Stability against breakup of charges (−3, −3, +3, +4) of masses (10, 5, 2, 1)

Four point charges move in continuous three-dimensional space, with H = Σ pᵢ²/2mᵢ + Σᵢ<ⱼ qᵢqⱼ/rᵢⱼ and ħ = 1. Particles 1 to 4 have charges −3, −3, +3, +4 and masses 10, 5, 2, 1. E is the bottom of the spectrum, at zero total momentum. Labels such as 13 name groups of particles. Is there a bound state, and by how much?

All bounds are rounded outwards (lower ones down, upper ones up), with T and the required −V rounded up. Percentages come from the printed numbers and, except the first trial function's, are rounded down.

By the HVZ theorem the continuum starts at the lowest breakup into two fragments. A trial energy proves binding only against lower bounds on those. A fragment with no attraction counts as 0, and a pair with attraction −g/r and ν = 1/mᵢ + 1/mⱼ has −g²/(2ν). Triples are bounded below by a verified local energy (Barta) or by their pairs. Upper bounds come from Gaussians or from their own breakups. Rounded outwards:
13: g = 9, ν = 0.6, energy −67.5
14: g = 12, ν = 1.1, energy [−65.455, −65.454]
23: g = 9, ν = 0.7, energy [−57.858, −57.857]
24: g = 12, ν = 1.2, energy −60
123: [−68.868, −68.488], at least 1.4% below its pair 13
124: [−82.832, −82.657], at least 26% below its pair 14
134: [−67.776, −67.500], not shown to be below its pair 13
234: [−60.223, −60.000], not shown to be below its pair 24

The breakups are:
fragments | their charges | energy
13 + 24 | 0, +1 | −127.5
14 + 23 | +1, 0 | [−123.313, −123.311]
124 + 3 | −2, +3 | [−82.832, −82.657]
123 + 4 | −3, +4 | [−68.868, −68.488]
134 + 2 | +4, −3 | [−67.776, −67.500]
234 + 1 | +4, −3 | [−60.223, −60.000]
12 + 34 | −6, +7 | 0
The lowest is 13 + 24.

A first trial function is exp(−Σ aᵢⱼrᵢⱼ²), with a₁₃ = 64, a₁₄ = 0.23, a₂₃ = 0.32, a₂₄ = 28 and the rest zero. Its kinetic energy is (3/2)Σaν ≈ (3/2)(64 × 0.6 + 0.23 × 1.1 + 0.32 × 0.7 + 28 × 1.2) ≈ 108.7. Each ⟨1/r⟩ is √(8/(πΩ)), where Ω is the pair's resistance in a network of conductances aᵢⱼ: Ω₁₂ = 1.830, Ω₁₃ = 0.01559, Ω₁₄ = 1.835, Ω₂₃ = 1.827, Ω₂₄ = 0.03554, Ω₃₄ = 1.833. The potential energy is 9 × 1.180 − 9 × 12.78 − 12 × 1.178 − 9 × 1.181 − 12 × 8.465 + 12 × 1.179 ≈ −216.6. The total, about −107.9, is 15% short of −127.500.

Sums of such Gaussians, with every aᵢⱼ locally optimized as a random search adds terms, under a growing cap on their widths, give in ball arithmetic the upper bounds U. Margins are relative, and rounded down.
Gaussians | U | margin below −127.500 | seconds
1 | −108.1 | −15.3% | 0.04
3 | −123.4 | −3.22% | 0.2
8 | −127.0 | −0.393% | 0.5
20 | −127.471 | −0.0228% | 1.3
60 | −132.881 | 4.22% | 3.2
200 | −133.020 | 4.32% | 10

U first passes −127.500 with 60 Gaussians. The system is bound, by at least 5.52. A separate splitting of H into triples gives E ≥ −158.82, so the binding energy is at most 31.4.

In the last trial state (⟨1/r⟩ is rounded so as to raise the energy, and ⟨r⟩ is uncertified):
pairs | qᵢqⱼ | ⟨1/r⟩ | ⟨r⟩ | ⟨r⟩ of the pair alone
12 | +9 | 6.5340 | 0.190 | –
13 | −9 | 11.826 | 0.135 | 0.100
14 | −12 | 8.2987 | 0.185 | 0.138
23 | −9 | 9.0043 | 0.174 | 0.117
24 | −12 | 8.7662 | 0.170 | 0.150
34 | +12 | 5.6176 | 0.231 | –
Its potential energy is thus V ≤ −266.03, and its kinetic energy is found to be T ≤ 108.89/m₁ + 77.467/m₂ + 97.797/m₃ + 57.742/m₄. For other masses the same state, best dilated, gives E ≤ −V²/(4T). That proves binding if it's below each breakup whose fragments don't have opposite charges, since a 1/r tail binds any that do. For example:
change | T | E ≤ | those breakups ≥ | verdict
m₁ × 0.8 | 135.75 | −130.33 | −124.80 (13 + 24) | bound
m₁ × 1.25 | 130.85 | −135.21 | −129.83 (13 + 24) | bound
m₂ × 0.8 | 136.90 | −129.24 | −125.10 (13 + 24) | bound
m₂ × 1.25 | 129.93 | −136.17 | −129.57 (13 + 24) | bound
m₃ × 0.8 | 145.25 | −121.81 | −115.87 (13 + 24) | bound
m₃ × 1.25 | 123.25 | −143.55 | −141.00 (13 + 24) | bound
m₄ × 0.8 | 147.46 | −119.98 | −117.16 (13 + 24) | bound
m₄ × 1.25 | 121.48 | −145.64 | −139.50 (13 + 24) | bound
At the original masses it's enough that −V ≥ 260.48 > √(4 × 133.03 × 127.500). The repulsions add up to at most 126.3 and can only raise thresholds, so they could all be 4.3% stronger.

Suppose that only one level of the trial state's symmetry lay below ρ = −127.500, which isn't proved. With the state's variance of 717 and ρ − U ≥ 5.52, Temple's inequality would give E ≥ −133.0209 − 717/5.52 ≥ −263, no better than −158.82. A further calculation, which weights the residual by the inverse kinetic energy (Lehmann and Goerisch), would give −133.473. Without the hypothesis, this shows only that some level lies between that value and ρ.